The third electron miniband of a CdTe/CdMgTe superlattice with eight layers in 20.3 nm

At zero in-plane momentum, an electron's envelope u(z) has H = −(d/dz) p (d/dz) + V, with p = (38.1/m) meV nm² for a relative mass m. These model layers repeat without end:

layer | material | d (nm) | V (meV) | m
1 | Cd0.7Mg0.3Te | 2 | 360 | 0.12
2 | CdTe | 4 | 0 | 0.1
3 | Cd0.9Mg0.1Te | 2.5 | 120 | 0.11
4 | Cd0.7Mg0.3Te | 0.8 | 360 | 0.12
5 | CdTe | 5 | 0 | 0.1
6 | Cd0.7Mg0.3Te | 1 | 360 | 0.12
7 | CdTe | 4 | 0 | 0.1
8 | Cd0.9Mg0.1Te | 1 | 120 | 0.11

Enclose miniband 3 for all Bloch vectors, in meV.

All bounds are rounded outwards (lower ones down, upper ones up). Widths, gaps and percentages come from the printed bounds.

A free (Neumann) cut lets u jump, so it can only lower the levels. A hard (Dirichlet) one forces u = 0, and can only raise them. Neither leaves any dependence on the Bloch vector. Cutting all eight interfaces leaves boxes with levels V + p(jπ/d)², from j = 0 if free and j = 1 if hard. Here p ≈ 317.50, 381.00, 346.364, 317.50, 381.00, 317.50, 381.00, 346.364 and pπ²/d² ≈ 783.40, 235.02, 546.96, 4896.2, 150.41, 3133.6, 235.02, 3418.5. Rounded outwards, the free levels start 0, 0, 0, 120 and the hard ones 151, 236, 236, 602.

Cutting through the middles of layers 1, 4 and 6 leaves three wells.

between layers | lowest free levels ≥ | lowest hard levels ≤
1 and 4 | 65.8, 204.8 | 83.0, 297.3
4 and 6 | 40.9, 200.9 | 104.5, 419.1
6 and 1 | 60.7, 246.3 | 102.0, 394.9

Sorted, these put miniband 3 in [65.8, 104.5] and miniband 4 above 200.9, which proves a gap between them.

Each level is certified by a count. A layer's solution with end values u and w gives ⟨H − E⟩ = a(u² + w²) − 2buw, where q = √(|E − V|/p), a = pq cot qd and b = pq/sin qd (hyperbolic if E < V). Adding these forms gives an exact Schur complement, a cyclic matrix in which neighbouring interfaces couple by −b (the last by +b if u is antiperiodic). So the levels below E number Σ ⌊qd/π⌋, over layers with E > V, plus that matrix's negative pivots (Wittrick–Williams).

By Floquet theory the bottom of miniband 3 is the third periodic level. At E = 89.1, with p and q unrounded in the later columns:

layer | E − V | q | qd | a | b
1 | −270.9 | 0.9237 | 1.847 | 308.22 | 94.82
2 | 89.1 | 0.4836 | 1.934 | −70.10 | 197.13
3 | −30.9 | 0.2987 | 0.747 | 163.39 | 126.46
4 | −270.9 | 0.9237 | 0.739 | 466.61 | 362.93
5 | 89.1 | 0.4836 | 2.418 | −208.53 | 278.27
6 | −270.9 | 0.9237 | 0.924 | 403.05 | 276.47
7 | 89.1 | 0.4836 | 1.934 | −70.10 | 197.13
8 | −30.9 | 0.2987 | 0.299 | 356.60 | 341.27

From the interface before layer 1, the diagonal is 664.82, 238.12, 93.29, 630.00, 258.08, 194.52, 332.95, 286.50 and the corner entry −341.27. These rounded entries have pivots 665, 225, −79.7, 831, 99.5, −584, 464, 0.65, of the same signs as the exact ones, so the count is 0 + 2 = 2 and the bottom is above 89.1.

The top of miniband 3 is the third antiperiodic level. At E = 94.4:

layer | E − V | q | qd | a | b
1 | −265.6 | 0.9146 | 1.829 | 305.76 | 95.70
2 | 94.4 | 0.4978 | 1.991 | −84.75 | 207.72
3 | −25.6 | 0.2719 | 0.680 | 159.25 | 128.43
4 | −265.6 | 0.9146 | 0.732 | 465.30 | 363.56
5 | 94.4 | 0.4978 | 2.489 | −248.04 | 312.23
6 | −265.6 | 0.9146 | 0.915 | 401.46 | 277.20
7 | 94.4 | 0.4978 | 1.991 | −84.75 | 207.72
8 | −25.6 | 0.2719 | 0.272 | 354.86 | 342.13

From the interface before layer 1, the diagonal is 660.62, 221.01, 74.50, 624.55, 217.26, 153.42, 316.71, 270.11 and the corner entry 342.13. These rounded entries have pivots 661, 207, −134, 748, 40.5, −2253, 351, −0.94, of the same signs as the exact ones, so the count is 0 + 3 = 3 and the top is below 94.4.

Bisecting on the same count gives the levels for each choice of cut:

cut at | bottom ≥ | top ≤ | excess over the last row's width | time
every interface | 0 | 236 | 4465% | –
every barrier | 65.8 | 104.5 | 649% | 0.5 s
middle of layer 1 only | 88.17 | 94.50 | 22% | 0.1 s on average
middle of layer 2 only | 86 | 190 | 1912% | –
middle of layer 3 only | 88.22 | 97.38 | 77% | –
middle of layer 4 only | 84.8 | 101.5 | 223% | –
middle of layer 5 only | 80 | 208 | 2376% | –
middle of layer 6 only | 76.4 | 98.7 | 331% | –
middle of layer 7 only | 78 | 214 | 2531% | –
middle of layer 8 only | 79.6 | 119.5 | 672% | –
no cut | 89.16 | 94.33 | – | 0.1 s

The free cut in layer 6 loses about 13 at the bottom. Adding γu² just after it and subtracting γu² just before it changes nothing in the uncut crystal, but makes the bound 86.32 at γ = 500, 89.16 at γ = 1000 and 87.53 at γ = 2000 meV nm. These γ are chosen from the uncut crystal's edge state, as about half, once and twice its p(du/dz)/u ≈ 1002 there.

With no cut, the bottom is also at most 89.17 and the top at least 94.32, so the width lies in [5.15, 5.17]. Miniband 2 ends in [76.47, 76.48], so the gap below lies in [12.68, 12.70]. Miniband 4 starts in [213.08, 213.09], so the gap above lies in [118.75, 118.77].